The Hartree–Fock weight in triplet m-quinomethane, from energy moments

m-Quinomethane, C₇H₆O, is the planar ring C(O)–CH–C(CH₂)–CH–CH–CH, numbered 1 to 6 in that order, with O7 on C1 and C8 on C3. The ring atoms lie on a circle in the yz plane, with z pointing from its centre to C1 and numbers increasing from +z towards +y, and outside bonds are radial (120° angles within substituents). It has C1–C2 = 1.45, C2–C3 = 1.42, C3–C4 = 1.44, C4–C5 = 1.40, C5–C6 = 1.39, C6–C1 = 1.46, C1–O7 = 1.25, C3–C8 = 1.41 and C–H = 1.09 Å. Ĥ is the Coulomb Hamiltonian of 8 π electrons (48 more are frozen) in 8 orbitals: π₁² π₂² π₃² π₄¹ π₅¹ of Hartree–Fock (ROHF) in cc-pVDZ, and the 3 virtual π combinations closest to the STO-3G space. Its rounded integrals define a finite-basis problem, not the continuum one. Energies are in mEh, with totals counted from E(ROHF) = −343.374 Eh. The spin-averaged Fock levels are π₁ −548 (30% on C1), π₂ −461 (29% on O7), π₃ −386 (32% on C5), π₄ −162 (34% on C2), π₅ −119 (67% on C8), π₆ 244 (37% on C5), π₇ 281 (29% on C3) and π₈ 448. Percentages are uncertified weights of orbitals on atoms and, below, of vectors in excitations i → a of the ROHF determinant (only the largest are listed).

ψ is the lowest of 2352 ³A′ states (in Cs), with energy E₀. Bound w = |⟨Φ|ψ⟩|², for the ROHF determinant Φ, from its Lanczos coefficients a_k (diagonal) and b_k, which encode its energy moments, and a sharp floor under the second level. Bounds are rounded outwards. Widths are taken from the printed bounds; other table entries, intermediate steps and diagnostics use unrounded values.

As exceptions, (V/D)², the share of the variance and the share of the slack come from the printed numbers.

The second ³A′ level (58% π₃ → π₄), rounded down, is β = 30. A verified Cholesky factorization of Ĥ − β plus a rank-one term proves that only ψ lies below it (this step needs the whole matrix, and is not timed below). So w is Φ's whole weight below 30. These are the heaviest excitations in ψ, each with the norm V and mean energy D of its part of ĤΦ, and the first-order weight (V/D)² (all uncertified):
excitation | coupling V | energy D | (V/D)² | weight in ψ
π₃ → π₆ | 57 | 401 | 0.020 | 0.025
π₂ → π₇ | 77 | 557 | 0.019 | 0.023
π₃ → π₇ | 40 | 482 | 0.0069 | 0.011
π₁ → π₈ | 56 | 799 | 0.0049 | 0.0090
π₃² → π₆² | 60 | 810 | 0.0055 | 0.0070

Their V² make up 27% of the variance, b₁² = 253.58². With a₁ = 0, Cantelli's inequality gives w ≥ 30²/(30² + 253.58²) ≈ 0.013. Next, a₂ = 755.53, so the Ritz values are 377.765 ∓ √(377.765² + 253.58²) = −77.22 and 832.75. As E₀ is below the first, averaging (Ĥ − 832.75)² in Φ gives w ≤ (253.58² + 832.75²)/909.97² ≈ 0.916 (Gauss). For the other side, the pivots of the Lanczos matrix minus β start from d₁ = −30, with d₂ = 755.53 − 30 + 253.58²/30 = 2869.0. Closing the chain with a* = β + b₂²/d₂ = 30 + 412.63²/2869.0 = 89.3 makes β an eigenvalue, with the levels −190.5, 30 and 1005.4 (Gauss–Radau) and the lowest eigenvector (1, −0.7512, 1.1077). No spectrum with these moments has less weight below β (Chebyshev–Markov–Stieltjes), so w ≥ 1/(1 + 0.7512² + 1.1077²) ≈ 0.358.

Repeating this for 10 steps (17 ms to find a_k and b_k), the lowest levels also enclose E₀ (Lehmann, Ritz). The last column uses the uncertified w = 0.8381:
k | a_k | b_k | d_k | a* | E₀ ≥ | E₀ ≤ | w ≥ | w ≤ | width/(1 − w)
1 | 0 | 254 | −30 | −2113 | −2143.4 | 0 | 0.013 | 1 | 6.1
2 | 756 | 413 | 2869 | 89 | −190.5 | −77.2 | 0.358 | 0.916 | 3.4
3 | 1170 | 600 | 1080 | 363 | −116.2 | −90.4 | 0.653 | 0.877 | 1.4
4 | 1408 | 690 | 1045 | 485 | −101.8 | −94.0 | 0.773 | 0.860 | 0.54
5 | 1483 | 729 | 997 | 563 | −98.0 | −95.3 | 0.816 | 0.852 | 0.22
6 | 1504 | 839 | 941 | 777 | −97.0 | −95.8 | 0.829 | 0.847 | 0.11
7 | 1537 | 822 | 759 | 921 | −96.64 | −96.09 | 0.8342 | 0.8438 | 0.059
8 | 1687 | 799 | 766 | 863 | −96.52 | −96.26 | 0.8362 | 0.8413 | 0.032
9 | 1643 | 829 | 779 | 913 | −96.47 | −96.34 | 0.8371 | 0.8399 | 0.017
10 | 1656 | 878 | 743 | 1068 | −96.446 | −96.391 | 0.8375 | 0.8390 | 0.0093

At k = 3, 83% of the slack is in the lower bound, whose spectrum puts 0.26 at 30. The true second level has 0.0080, and the heaviest excited levels have 0.0080 at 31 (58% π₃ → π₄), 0.0095 at 59 (26% π₃ → π₅) and 0.017 at 420 (9.6% π₂ → π₇), uncertified. Lowering β to −33 or −71 would leave w ≥ 0.358 or 0.047. Knowing E₀ = −96.43 would give Eckart's w ≥ 30/126.43 ≈ 0.237, and Gordon's w ≤ 1/(1 + (96.43/253.58)²) ≈ 0.874, and then [0.744, 0.853] at k = 2, [0.814, 0.846] at k = 3 and [0.831, 0.842] at k = 4.